Shooting with a truncated series for a sextic potential in three dimensions

(a) A particle in three dimensions has H = −∇² + V with V = r⁶/4 (ħ²/2m = 1). E₀ is its lowest energy. Enclose E₀ with a few terms of a Taylor series.
(b) E₀ is its lowest energy with angular momentum ℓ = 1. The rest is as in (a).
(c) E₀ is its lowest energy with angular momentum ℓ = 2. The rest is as in (a).

(a) The ground state has no node, so work among radial states. Here ∇²ψ = ψ″ + 2ψ′/r, with weight r².

Solve (H − E)Pφ = 0 by a series P = Σcₙrⁿ with c₀ = 1, and cut it off, leaving (H − E)Pφ = Rφ. If P > 0 and R ≥ 0, Barta's inequality gives E₀ ≥ E. If R ≤ 0 up to a first zero of P, then Pφ cut off there is a trial state, and E₀ ≤ E.

With E = 5/2 and φ = e^(−r²), n(n + 1)cₙ = (4n − 9/2)cₙ₋₂ − 4cₙ₋₄ + (1/4)cₙ₋₈. So c₂ = (7/2)/6 = 7/12 and c₄ = (161/24 − 4)/20 = 13/96. Stopping there,
  P = 13r⁴/96 + 7r²/12 + 1 > 0
  R = 13r¹⁰/384 + 7r⁸/48 − 7r⁶/24 + 59r⁴/192 = (49/708)r⁴(r² − 59/28)² + 13r¹⁰/384 + 217r⁸/2832 ≥ 0
so E₀ ≥ 5/2 = 2.5.

With E = 7/2 and φ = e^(−r²), n(n + 1)cₙ = (4n − 11/2)cₙ₋₂ − 4cₙ₋₄ + (1/4)cₙ₋₈. So c₂ = (5/2)/6 = 5/12, c₄ = (35/8 − 4)/20 = 3/160 and c₆ = (111/320 − 5/3)/42 = −181/5760. Stopping there,
  P(3) = 1 + 15/4 + 243/160 − 14661/640 < 0
  −R = 181r¹²/23040 − 3r¹⁰/640 − 331r⁸/1440 + 7577r⁶/11520 = r⁶(r² − 4)²(181r²/23040 + 31/1152) + (1/32)r⁶(r² − 101/45)² + 36157r⁶/518400 ≥ 0 up to r = 3
so E₀ ≤ 7/2 = 3.5.

So 2.50 ≤ E₀ ≤ 3.50, a gap of 33% of the zero-point energy. Numerically (uncertified) E₀ ≈ 3.068. On the same scale the lower bound misses it by 19%, and the upper by 14%.

(b) Writing ψ = rYf(r), with Y a spherical harmonic, makes f a radial function in 5 dimensions, with ∇²f = f″ + 4f′/r and weight r⁴.

With E = 4 and φ = e^(−r²), n(n + 3)cₙ = (4n − 2)cₙ₋₂ − 4cₙ₋₄ + (1/4)cₙ₋₈. So c₂ = 6/10 = 3/5 and c₄ = (42/5 − 4)/28 = 11/70. Stopping there,
  P = 11r⁴/70 + 3r²/5 + 1 > 0
  R = 11r¹⁰/280 + 3r⁸/20 − 53r⁶/140 + 37r⁴/35 = r⁴(r² − 2)²(11r²/280 + 37/140) + 3r⁸/70 + 73r⁶/140 ≥ 0
so E₀ ≥ 4.

With E = 5 and φ = e^(−r²/2), n(n + 3)cₙ = (2n − 4)cₙ₋₂ − cₙ₋₄ + (1/4)cₙ₋₈. So c₂ = 0/10 = 0, c₄ = (−1)/28 = −1/28, c₆ = (−2/7)/54 = −1/189 and c₈ = (−4/63 + 1/28 + 1/4)/88 = 1/396. Stopping there,
  P = r⁸/396 − r⁶/189 − r⁴/28 + 1 = (r² − 5)²(r⁴/396 + 2r²/125 + 1/25) + 2059r⁶/519750 + 733r⁴/34650 > 0
  R = r¹⁴/1584 − r¹²/756 − 127r¹⁰/11088 + 95r⁸/2079 = r⁸(r² − 4)²(r²/1584 + 95/33264) + 29r¹²/33264 + 43r¹⁰/33264 ≥ 0
so E₀ ≥ 5.

With E = 7 and φ = e^(−3r²/4), n(n + 3)cₙ = (3n − 11/2)cₙ₋₂ − (9/4)cₙ₋₄ + (1/4)cₙ₋₈. So c₂ = (1/2)/10 = 1/20 and c₄ = (13/40 − 9/4)/28 = −11/160. Stopping there,
  P(3) = 1 + 9/20 − 891/160 < 0
  −R = 11r¹⁰/640 − r⁸/80 − 259r⁶/640 + 311r⁴/320 = r⁴(r² − 3)²(11r²/640 + 29/320) + r⁴(5/32 − r²/64) ≥ 0 up to r = 3
so E₀ ≤ 7.

So 5.00 ≤ E₀ ≤ 7.00, a gap of 33% of the height above the bottom of the well. Numerically (uncertified) E₀ ≈ 5.986. On the same scale the lower bounds 4.00 and 5.00 miss it by 33% and 16%, and the upper by 17%.

(c) Writing ψ = r²Yf(r), with Y a spherical harmonic, makes f a radial function in 7 dimensions, with ∇²f = f″ + 6f′/r and weight r⁶.

With E = 17/2 and φ = e^(−5r²/4), n(n + 5)cₙ = (5n − 1)cₙ₋₂ − (25/4)cₙ₋₄ + (1/4)cₙ₋₈. So c₂ = 9/14 and c₄ = (171/14 − 25/4)/36 = 167/1008. Stopping there,
  P = 167r⁴/1008 + 9r²/14 + 1 > 0
  R = 167r¹⁰/4032 + 9r⁸/56 − 3167r⁶/4032 + 793r⁴/1008 = (167/4032)r⁶(r² − 3/2)² + (383/1344)r⁴(r² − 37/24)² + 84697r⁴/774144 ≥ 0
so E₀ ≥ 17/2 = 8.5.

With E = 10 and φ = e^(−r²), n(n + 5)cₙ = (4n − 4)cₙ₋₂ − 4cₙ₋₄ + (1/4)cₙ₋₈. So c₂ = 4/14 = 2/7, c₄ = (24/7 − 4)/36 = −1/63 and c₆ = (−20/63 − 8/7)/66 = −46/2079. Stopping there,
  P(3) = 1 + 18/7 − 9/7 − 1242/77 < 0
  −R = 23r¹²/4158 + r¹⁰/252 − 95r⁸/594 + 2545r⁶/8316 = r⁶(r² − 3)²(23r²/4158 + 26021/781704) + (275/71064)r⁶(r² − 71/55)² ≥ 0 up to r = 3
so E₀ ≤ 10.

So 8.50 ≤ E₀ ≤ 10.00, a gap of 16% of the height above the bottom of the well. Numerically (uncertified) E₀ ≈ 9.443. On the same scale the lower bound misses it by 10%, and the upper by 5.9%.